Be³⁺ in an anisotropic trap, odd in z: a lower bound from the local energy, built term by term

An electron moves at distance r from a charge 4 fixed at the origin, and at distance ρ from the z axis. A harmonic trap centred on the origin has frequency 20 along z and 6 across. E is the lowest level with angular momentum 0 about the z axis that is odd in z. In atomic units
  H = −∇²/2 + V, with V = −4/r + 18ρ² + 200z².
A large variational calculation gives E ≈ 24.9626 (computed). The task is to prove a lower bound without a basis set.

The configurations are 0 ≤ ρ ≤ r, and V = −4/r + 200r² − 182ρ². The lowest state is unique and has no nodes beyond those that its symmetry forces, so it is χ times a function of r and ρ, where χ = z. As ∇²χ = 0, ∇²(χf) = χΔf, where Δf = ∇²f + 2∇χ·∇f/χ. Then
  |∇r|² = 1, |∇ρ|² = 1, ∇r·∇ρ = ρ/r, Δr = 4/r, Δρ = 1/ρ.

The local energy of φ = χ exp(−S) is
  W = Hφ/φ = V + ΔS/2 − |∇S|²/2.
For any state ψ of this form, integration by parts gives ⟨ψ|H − W|ψ⟩ = ∫|∇ψ − ψ∇φ/φ|²/2 ≥ 0, so E ≥ inf W (Barta's inequality). Here S must be finite inside the region. It may have cusps, but no kink across a surface, which would add a delta function to W. W is concave in the coefficients of S, so optimizing them is a convex problem with one constraint for each configuration, and only a few constraints are active. Adding a multiple of f to S changes W at the rate Δf/2 − ∇S·∇f. It can raise the best bound by at most its coefficient times the sum of these rates, weighted by the active constraints' Lagrange multipliers. Limits are for ε → 0⁺. Where W diverges, the constraint is that its leading coefficient is not negative, and the rates are those of that coefficient. The rates use the printed coefficients. Multipliers and optimized values are only computed. The multipliers add up to 1, apart from those where W diverges, and negligible ones are left out. “Proved” means that W ≥ the bound, with its denominators cleared, was verified rigorously for all configurations by Bernstein subdivision. Proved bounds are rounded down, and the gaps and their percentages come from the bounds and E as printed.

Start with S = αr, for which
  W = 2(α − 2)/r − α²/2 + 200r² − 182ρ².
With α = 4, E ≥ 4 is proved, which leaves a gap of 21 to the computed E.
At the optimum, the active constraint is:
  (1) r = 0.49, ρ = 0.49 (perpendicular to the axis): multiplier 1
Constraint (1) lies on r = ρ, where
  W = 2(α − 2)/ρ − α²/2 + 18ρ².

Each new term comes from a scan of simple ones, with constants sized from the variational wave function. Every candidate in turn is added, with all the coefficients roughly optimized, and one is picked by how much of the gap it closes, with a penalty for a long Δf. The other candidates shown are sampled afterwards, favouring those that gain, but leaving out any that beat it or nearly tie. Pairs of the candidates shown are tried too, though some may be skipped. A pair is kept only if it looks clearly better than those tried that include the term picked and have no tiny coefficient. The search also tries dropping a term that it added earlier, or changing any constant in it. These tries are reported only when they are adopted.

Round 1. About 70 candidates are tried for a term βf, including these:
  f = r²/(1 + r), Δf = 10/(1 + r) − 8r/(1 + r)² + 2r²/(1 + r)³.
  f = ρ²/r, Δf = 4/r − 6ρ²/r³.
  f = r² − ρ², Δf = 6.
  f = ρ²/(1 + r), Δf = 4/(1 + r) − 8ρ²/(r(1 + r)²) + 2ρ²/(1 + r)³.
  f = rρ²/(0.2 + r²), Δf = 4r/(0.2 + r²) + 8ρ²/(r(0.2 + r²)) − 22rρ²/(0.2 + r²)² + 8r³ρ²/(0.2 + r²)³.
  f = ρ³/(0.1 + r)², Δf = 9ρ/(0.1 + r)² − 20ρ³/(r(0.1 + r)³) + 6ρ³/(0.1 + r)⁴.
One more from the sample is left out, because its weighted sum of rates is unreliable.
With all the coefficients optimized again:
  f | rate at (1) | best β | bound
  r²/(1 + r) | 0.35 | 4.0 | 5.6
  ρ²/r | −6.0 | −1.7 | 13.1
  r² − ρ² | 3 | 5.6 | 21.2
  ρ²/(1 + r) | −1.7 | −6.9 | 16.1
  rρ²/(0.2 + r²) | −2.8 | −4.4 | 16.2
  ρ³/(0.1 + r)² | −6.1 | −2.2 | 16.8
Keep r² − ρ², so that S = αr + β(r² − ρ²).
With β = 5.6 and α = 4, E ≥ 21 is proved, which leaves a gap of 4.0.
At the optimum, the active constraints are:
  (1) r = 0.295, ρ = 0.011 (at 2° to the axis): multiplier 0.72
  (2) r = 0.46, ρ = 0.46 (perpendicular to the axis): multiplier 0.28

Round 2. About 70 candidates are tried for a term γf, including these:
  f = rρ²/(0.05 + r²), Δf = 4r/(0.05 + r²) + 8ρ²/(r(0.05 + r²)) − 22rρ²/(0.05 + r²)² + 8r³ρ²/(0.05 + r²)³.
  f = rρ²/(0.2 + r²).
  f = r², Δf = 10.
  f = (r² − ρ²)/(0.5 + r²), Δf = 4(3 − 6r² + 18ρ² − 8r⁴ + 20r²ρ²)/(1 + 2r²)³.
  f = ρ²/(1 + r).
With all the coefficients optimized again:
  f | rates at (1), (2) | weighted sum | best γ | bound
  rρ²/(0.05 + r²) | 4.3, −5.0 | 1.7 | 1.2 | 22.9
  rρ²/(0.2 + r²) | 2.1, −2.5 | 0.81 | 2.5 | 23.1
  r² | 0.69, 1.3 | 0.86 | 2.5 | 23.5
  (r² − ρ²)/(0.5 + r²) | −3.3, 4.2 | −1.2 | −1.7 | 22.7
  ρ²/(1 + r) | 1.5, −1.5 | 0.66 | 3.8 | 23.7
Some of their pairs, including the one that looked best, as γf + δg:
  f | g | best γ, δ | bound
  r² | ρ²/(1 + r) | 1.3, 2.0 | 23.9
  r² | (r² − ρ²)/(0.5 + r²) | 2.4, −0.75 | 24.4
  rρ²/(0.05 + r²) | rρ²/(0.2 + r²) | 0.63, 1.2 | 23.4
  (r² − ρ²)/(0.5 + r²) | ρ²/(1 + r) | −0.41, 3.4 | 23.9
Keep r² and (r² − ρ²)/(0.5 + r²), so that S = αr + β(r² − ρ²) + γr² + δ(r² − ρ²)/(0.5 + r²).
With δ = −0.75, γ = 2.4, β = 6.9 and α = 2.14, E ≥ 24.38 is proved, which leaves a gap of 0.58.
At the optimum, the active constraints are:
  (1) r = 0.25, ρ = 0 (along the axis): multiplier 0.62
  (2) r = 0.59, ρ = 0.59 (perpendicular to the axis): multiplier 0.34
  (3) r = 0.8, ρ = 0 (along the axis): multiplier 0.04
Constraint (1) lies on ρ = 0, where
  W = 2(α − 2)/r + 3β + 5γ + 200r² + 3δ/(0.5 + r²) − 9δr²/(0.5 + r²)² + 4δr⁴/(0.5 + r²)³ − (α + 2βr + 2γr + 2δr/(0.5 + r²) − 2δr³/(0.5 + r²)²)²/2.

Round 3. About 55 candidates are tried for a term ηf, including these:
  f = ρ²/(0.2 + r²), Δf = 4/(0.2 + r²) − 18ρ²/(0.2 + r²)² + 8r²ρ²/(0.2 + r²)³.
  f = rρ²/(0.5 + r), Δf = 4r/(0.5 + r) + 8ρ²/(r(0.5 + r)) − 10ρ²/(0.5 + r)² + 2rρ²/(0.5 + r)³.
  f = ρ²/(0.05 + r²), Δf = 4/(0.05 + r²) − 18ρ²/(0.05 + r²)² + 8r²ρ²/(0.05 + r²)³.
  f = ρ³/(1 + r)², Δf = 9ρ/(1 + r)² − 20ρ³/(r(1 + r)³) + 6ρ³/(1 + r)⁴.
With all the coefficients optimized again:
  f | rates at (1), (2), (3) | weighted sum | best η | bound
  ρ²/(0.2 + r²) | 7.6, −7.7, 2.4 | 2.2 | 0.070 | 24.52
  rρ²/(0.5 + r) | 0.67, −2.0, 1.2 | −0.22 | −0.70 | 24.51
  ρ²/(0.05 + r²) | 18, −8.9, 2.9 | 8.3 | 0.031 | 24.60
  ρ³/(1 + r)² | 0, −1.3, 0 | −0.44 | −1.5 | 24.83
Keep ρ³/(1 + r)², so that S = αr + β(r² − ρ²) + γr² + δ(r² − ρ²)/(0.5 + r²) + ηρ³/(1 + r)².
With η = −1.5, δ = −0.68, γ = 2.95, β = 6.41 and α = 2.007, E ≥ 24.829 is proved, which leaves a gap of 0.13.
At the optimum, the active constraints are:
  (1) r = 0.276, ρ = 0.157 (at 35° to the axis): multiplier 0.72
  (2) r = 0.57, ρ = 0.55 (at 75° to the axis): multiplier 0.17
  (3) r = 0.76, ρ = 0.59 (at 51° to the axis): multiplier 0.11

Round 4. Try other constants in the term (r² − ρ²)/(0.5 + r²), written as (r² − ρ²)/(k + r²):
  k = 0.1: 24.772
  k = 0.2: 24.875
  k = 1: 24.653
  k = 3: 24.376
Keep k = 0.2, so that S = αr + β(r² − ρ²) + γr² + δ(r² − ρ²)/(0.2 + r²) + ηρ³/(1 + r)².
With η = −1.1, δ = −0.25, γ = 2.785, β = 6.205 and α = 2, E ≥ 24.872 is proved, which leaves a gap of 0.091.
At the optimum, the active constraints are:
  (1) r = 0.435, ρ = 0.26 (at 37° to the axis): multiplier 0.54
  (2) r = 0.41, ρ = 0.41 (perpendicular to the axis): multiplier 0.37
  (3) r = 0.17, ρ = 0.07 (at 24° to the axis): multiplier 0.09
  (4) r = ε, ρ = 0 (at the origin, along the axis): εW → 2α − 4, multiplier 0.37

Round 5. About 50 candidates are tried for a term ζf, including these:
  f = rρ²/(1 + r), Δf = 4r/(1 + r) + 8ρ²/(r(1 + r)) − 10ρ²/(1 + r)² + 2rρ²/(1 + r)³.
  f = ρ³/(0.1 + r)².
  f = rρ²/(0.05 + r²).
  f = r²ρ²/(0.5 + r²), Δf = 4r²/(0.5 + r²) + 18ρ²/(0.5 + r²) − 26r²ρ²/(0.5 + r²)² + 8r⁴ρ²/(0.5 + r²)³.
  f = rρ²/(0.2 + r²).
  f = (r² − ρ²)/(0.5 + r²).
With all the coefficients optimized again:
  f | rates at (1), (2), (3), (4) | weighted sum | best ζ | bound
  rρ²/(1 + r) | 0.22, 0.036, 0.33, 0 | 0.16 | 0.14 | 24.885
  ρ³/(0.1 + r)² | 2.0, −6.2, 3.4, 0 | −0.91 | −0.0086 | 24.880
  rρ²/(0.05 + r²) | 0.96, −4.8, 4.1, 0 | −0.89 | −0.032 | 24.887
  r²ρ²/(0.5 + r²) | 0.26, 0.54, 0.16, 0 | 0.35 | 0.068 | 24.887
  rρ²/(0.2 + r²) | 0.50, −1.9, 1.6, 0 | −0.29 | −0.045 | 24.885
  (r² − ρ²)/(0.5 + r²) | −3.63, 4.49, 2.53, 0 | −0.071 | −0.31 | 24.896
Keep (r² − ρ²)/(0.5 + r²), so that S = αr + β(r² − ρ²) + γr² + δ(r² − ρ²)/(0.2 + r²) + ηρ³/(1 + r)² + ζ(r² − ρ²)/(0.5 + r²).
With ζ = −0.3, η = −1.2, δ = −0.156, γ = 2.83, β = 6.368 and α = 2.002, E ≥ 24.894 is proved, which leaves a gap of 0.069.
At the optimum, the active constraints are:
  (1) r = 0.22, ρ = 0.112 (at 31° to the axis): multiplier 0.27
  (2) r = 0.51, ρ = 0.3 (at 36° to the axis): multiplier 0.25
  (3) r = 0.46, ρ = 0.46 (perpendicular to the axis): multiplier 0.24
  (4) r = 0.413, ρ = 0.322 (at 51° to the axis): multiplier 0.24
  (5) r = ε, ρ = 0 (at the origin, along the axis): εW → 2α − 4, multiplier 0.21

Round 6. About 45 candidates are tried for a term κf, including these:
  f = rρ²/(0.2 + r²).
  f = ln(0.1 + r), Δf = 4/(r(0.1 + r)) − 1/(0.1 + r)².
  f = ρ⁴/(0.5 + r)³, Δf = 16ρ²/(0.5 + r)³ − 36ρ⁴/(r(0.5 + r)⁴) + 12ρ⁴/(0.5 + r)⁵.
  f = rρ²/(1 + r).
  f = r²ρ²/(0.5 + r²).
  f = ln(0.5 + r²), Δf = 10/(0.5 + r²) − 4r²/(0.5 + r²)².
With all the coefficients optimized again:
  f | rates at (1), (2), (3), (4), (5) | weighted sum | best κ | bound
  rρ²/(0.2 + r²) | 1.8, 0.17, −2.8, −0.42, 0 | −0.24 | −0.040 | 24.905
  ln(0.1 + r) | 8.0, −9.3, −1.6, −4.4, 20 | 2.6 | 0.0017 | 24.899
  ρ⁴/(0.5 + r)³ | 0.210, 0.375, −1.04, 0.222, 0 | −0.046 | −0.12 | 24.900
  rρ²/(1 + r) | 0.40, 0.029, −0.26, 0.11, 0 | 0.079 | 0.13 | 24.899
  r²ρ²/(0.5 + r²) | 0.28, −0.010, 0.21, 0.31, 0 | 0.20 | 0.065 | 24.902
  ln(0.5 + r²) | 4.8, −6.1, 0.60, −0.82, 0 | −0.28 | −0.034 | 24.903
Keep rρ²/(0.2 + r²), so that S = αr + β(r² − ρ²) + γr² + δ(r² − ρ²)/(0.2 + r²) + ηρ³/(1 + r)² + ζ(r² − ρ²)/(0.5 + r²) + κrρ²/(0.2 + r²).
With κ = −0.04, ζ = −0.3, η = −1.19, δ = −0.156, γ = 2.884, β = 6.3166 and α = 2, E ≥ 24.904 is proved, which leaves a gap of 0.059.
At the optimum, the active constraints are:
  (1) r = 0.26, ρ = 0.17 (at 41° to the axis): multiplier 0.45
  (2) r = 0.5, ρ = 0.29 (at 35° to the axis): multiplier 0.3
  (3) r = 0.45, ρ = 0.45 (perpendicular to the axis): multiplier 0.22
  (4) r = 0.9, ρ = 0.9 (perpendicular to the axis): multiplier 0.03
  (5) r = ε, ρ = 0 (at the origin, along the axis): εW → 2α − 4, multiplier 0.17

Round 7. About 35 candidates are tried for a term νf, including these:
  f = ρ³/r², Δf = 9ρ/r² − 14ρ³/r⁴.
  f = ρ⁴/(0.1 + r)³, Δf = 16ρ²/(0.1 + r)³ − 36ρ⁴/(r(0.1 + r)⁴) + 12ρ⁴/(0.1 + r)⁵.
  f = ρ⁴/r², Δf = 16ρ²/r² − 18ρ⁴/r⁴.
  f = ρ⁴/(1 + r)³, Δf = 16ρ²/(1 + r)³ − 36ρ⁴/(r(1 + r)⁴) + 12ρ⁴/(1 + r)⁵.
  f = ρ²/r.
  f = ρ⁴/(1 + r)⁴, Δf = 16ρ²/(1 + r)⁴ − 48ρ⁴/(r(1 + r)⁵) + 20ρ⁴/(1 + r)⁶.
  f = ρ⁴/(0.2 + r²), Δf = 16ρ²/(0.2 + r²) − 26ρ⁴/(0.2 + r²)² + 8r²ρ⁴/(0.2 + r²)³.
With all the coefficients optimized again:
  f | rates at (1), (2), (3), (4), (5) | weighted sum | best ν | bound
  ρ³/r² | 3.7, 3.1, −9.8, −9.4, 0 | 0.16 | no gain (meaning under about 1% of what is left to gain)
  ρ⁴/(0.1 + r)³ | 2.1, 1.9, −6.9, −9.0, 0 | −0.27 | no gain
  ρ⁴/r² | 1.6, 1.6, −4.9, −13, 0 | −0.27 | −0.0073 | 24.906
  ρ⁴/(1 + r)³ | 0.077, 0.11, −0.19, −1.7, 0 | −0.025 | −1.3 | 24.923
  ρ²/r | 1.98, 1.66, −6.50, −7.71, 2 | 0.068 | no gain
  ρ⁴/(1 + r)⁴ | 0.057, 0.073, −0.17, −0.85, 0 | −0.015 | −1.1 | 24.912
  ρ⁴/(0.2 + r²) | 0.59, 0.81, −1.7, −11, 0 | −0.20 | −0.17 | 24.918
Keep ρ⁴/(1 + r)³, so that S = αr + β(r² − ρ²) + γr² + δ(r² − ρ²)/(0.2 + r²) + ηρ³/(1 + r)² + ζ(r² − ρ²)/(0.5 + r²) + κrρ²/(0.2 + r²) + νρ⁴/(1 + r)³.
With ν = −1.3, κ = −0.18, ζ = −0.3, η = −0.25, δ = −0.135, γ = 2.936, β = 6.242 and α = 2, E ≥ 24.921 is proved, which leaves a gap of 0.042.

In all, S = 2r + 6.242(r² − ρ²) + 2.936r² − 0.135(r² − ρ²)/(0.2 + r²) − 0.25ρ³/(1 + r)² − 0.3(r² − ρ²)/(0.5 + r²) − 0.18rρ²/(0.2 + r²) − 1.3ρ⁴/(1 + r)³
gives E ≥ 24.921. The gap is 0.20% of the first one. Optimized, all the terms give 24.923, and leaving out one that was added earlier would give:
  without r² − ρ²: 23.30
  without r²: 24.05
  without (r² − ρ²)/(0.2 + r²): 24.845
  without ρ³/(1 + r)²: 24.916
  without (r² − ρ²)/(0.5 + r²): 24.885
  without rρ²/(0.2 + r²): 24.898